Lowest level of a quantum-well structure with 100 meV barriers

In this cross-section the outer rectangles reach to infinity. The inner columns are 8, 6 and 3 nm wide, and the inner rows, from the top, 6 and 8 nm high.

  1   [2]   3   [4]   5
  6   [7]  [8]  [9]  10
[11] [12] [13] [14] [15]
 16  [17]  18   19   20

Brackets mark the well material, with V = 0 and effective mass m = 0.06. Elsewhere V = 100 meV and m = 0.067. Bound the lowest level E of −∇·c∇ + V in the plane, where c = (38.1/m) meV·nm², and its binding energy below the continuum of the quantum wells. Where is the coarse lower bound's slack?

Bounds, including those on the binding energy, are rounded outwards (lower ones down, upper ones up). Gaps and binding energies come from the printed bounds.

In meV and nm, c = 635.0 in the well and 568.7 outside. Motion along any one column or row costs at least that line's one-dimensional lowest level ε.

line | well widths | ε ≥
column 1, 6, 11, 16 | 8 nm | 33.8
column 2, 7, 12, 17 | unbounded | 0
column 3, 8, 13, 18 | 14 nm | 16.5
column 4, 9, 14, 19 | unbounded | 0
column 5, 10, 15, 20 | 8 nm | 33.8
row 1, 2, 3, 4, 5 | 8 nm and 3 nm | 33.6
row 6, 7, 8, 9, 10 | 17 nm | 12.4
row 11, 12, 13, 14, 15 | unbounded | 0
row 16, 17, 18, 19, 20 | 8 nm | 33.8

The outermost lines put the continuum's edge between 33.6222 and 33.6223. With ε as the potential along the other axis, and the smaller c throughout, the adiabatic bound is E ≥ 14.1 by columns and 14.6 by rows. Hard walls around a 17×14 nm rectangle give E ≤ 635.0×485π²/56644 ≤ 53.7, too high to show binding.

Hersch's method gives each shared border its own number p, and adds p∫ψ² over that border to the energy on one side and −p∫ψ² on the other, which changes nothing in total. Each rectangle then separates into intervals with these Robin coefficients at their ends (c∂ψ/∂n + pψ = 0), and E is at least the lowest rectangle's level. The table gives each interval's two coefficients and its ground state, with rounded constants and coordinates measured within the rectangle, and adds up the exact levels, each rounded down.

rectangle | x ends: ground state | y ends: ground state | level ≥
1 | (open, −209): exp(0.368x) | (−46, open): exp(−0.0809y) | 100 − 76.9 − 3.8 = 19.3
2 | (209, 124): sin(0.216x + 0.58) | (−80, open): exp(−0.126y) | 29.5 − 10.1 = 19.4
3 | (−124, −17): cosh(0.248(6−x) − 0.12) | (−161, open): exp(−0.283y) | 100 − 35.1 − 45.6 = 19.3
4 | (17, 193): cos(0.296x − 0.090) | (−151, open): exp(−0.238y) | 55.6 − 36.0 = 19.6
5 | (−193, open): exp(−0.339x) | (−92, open): exp(−0.162y) | 100 − 65.6 − 14.9 = 19.5
6 | (open, −152): exp(0.267x) | (−144, 46): cosh(0.265(6−y) + 0.32) | 100 − 40.7 − 39.9 = 19.4
7 | (152, 16): sin(0.148x + 0.55) | (−23, 80): cos(0.0937y + 0.37) | 13.9 + 5.5 = 19.4
8 | (−16, 70): cos(0.0985x + 0.25) | (−17, 161): sin(0.145(6−y) + 0.52) | 6.1 + 13.3 = 19.4
9 | (−70, 168): sin(0.139(3−x) + 0.48) | (−38, 151): sin(0.106(6−y) + 0.42) | 12.2 + 7.1 = 19.3
10 | (−168, open): exp(−0.295x) | (−129, 92): cosh(0.232(6−y) + 0.86) | 100 − 49.7 − 30.6 = 19.7
11 | (open, −73): exp(0.115x) | (150, 144): cos(0.209y − 0.85) | −8.4 + 27.7 = 19.3
12 | (73, 16): cos(0.121x − 0.76) | (72, 23): cos(0.126y − 0.73) | 9.2 + 10.1 = 19.3
13 | (−16, 60): cos(0.0896x + 0.27) | (155, 17): sin(0.150y + 0.55) | 5.1 + 14.2 = 19.3
14 | (−60, 81): sinh(0.0316(3−x) + 0.25) | (219, 38): sin(0.178y + 0.48) | −0.7 + 20.0 = 19.3
15 | (−81, open): exp(−0.128x) | (207, 129): sin(0.217y + 0.59) | −10.4 + 29.8 = 19.4
16 | (open, −152): exp(0.267x) | (open, −150): exp(0.264y) | 100 − 40.7 − 39.6 = 19.7
17 | (152, 139): cos(0.208x − 0.85) | (open, −72): exp(0.113y) | 27.5 − 8.2 = 19.3
18 | (−139, 32): cosh(0.259(6−x) + 0.22) | (open, −155): exp(0.273y) | 100 − 38.2 − 42.3 = 19.5
19 | (−32, 54): cos(0.0853x + 0.58) | (open, −219): exp(0.385y) | 100 + 4.1 − 84.4 = 19.7
20 | (−54, open): exp(−0.0950x) | (open, −207): exp(0.364y) | 100 − 5.2 − 75.4 = 19.4

Hence E ≥ 19.3, set by rectangles 1, 3, 9, 11, 12, 13, 14 and 17. Subdividing tightens this. Each row below uses the optimal p on its grid for the lower bound, and Rayleigh–Ritz with piecewise biquadratic functions for the upper one. Those end in exponential tails.

parts per inner side | per open side | numbers p | lower | upper | gap/binding | time
1 | 1 | 31 | 19.42 | 21.46 | 15% | 10 ms
2 | 2 | 142 | 19.85 | 20.33 | 3.5% | 30 ms
4 | 4 | 604 | 19.990 | 20.051 | 0.45% | 70 ms
8 | 8 | 2488 | 20.023 | 20.037 | 0.10% | 0.3 s
16 | 17 | 10676 | 20.0332 | 20.0365 | 0.024% | 1.8 s

It binds by 13.5857 to 13.5891 meV (the table divides by the first), where the adiabatic bound allows 19.1 and the certificate 14.4.

With undivided rectangles, the best p makes all 20 levels equal, and their Lagrange multipliers act as probabilities. On the best trial state the 20 inequalities have a total slack of 20.0365 − 19.42 ≈ 0.62. The shares, uncertified, are:

rectangle | multiplier | trial probability | slack
12 | 24.0% | 25.3% | 9.3%
13 | 15.6% | 16.1% | 4.6%
7 | 13.5% | 14.0% | 5.5%
8 | 9.9% | 9.9% | 1.8%
17 | 8.3% | 7.2% | 9.5%
11 | 8.0% | 6.9% | 8.8%
2 | 5.1% | 4.7% | 5.2%
14 | 3.8% | 3.9% | 1.3%
15 | 3.4% | 3.2% | 3.7%
9 | 2.1% | 2.1% | 0.7%
18 | 1.3% | 1.4% | 12.6%
6 | 1.2% | 1.3% | 11.2%
3 | 1.1% | 1.2% | 7.4%
16 | 1.0% | 1.0% | 10.6%
10 | 0.6% | 0.7% | 5.4%
1 | 0.3% | 0.3% | 0.9%
19 | 0.2% | 0.2% | 0.7%
the other three together | 0.6% | 0.6% | 0.8%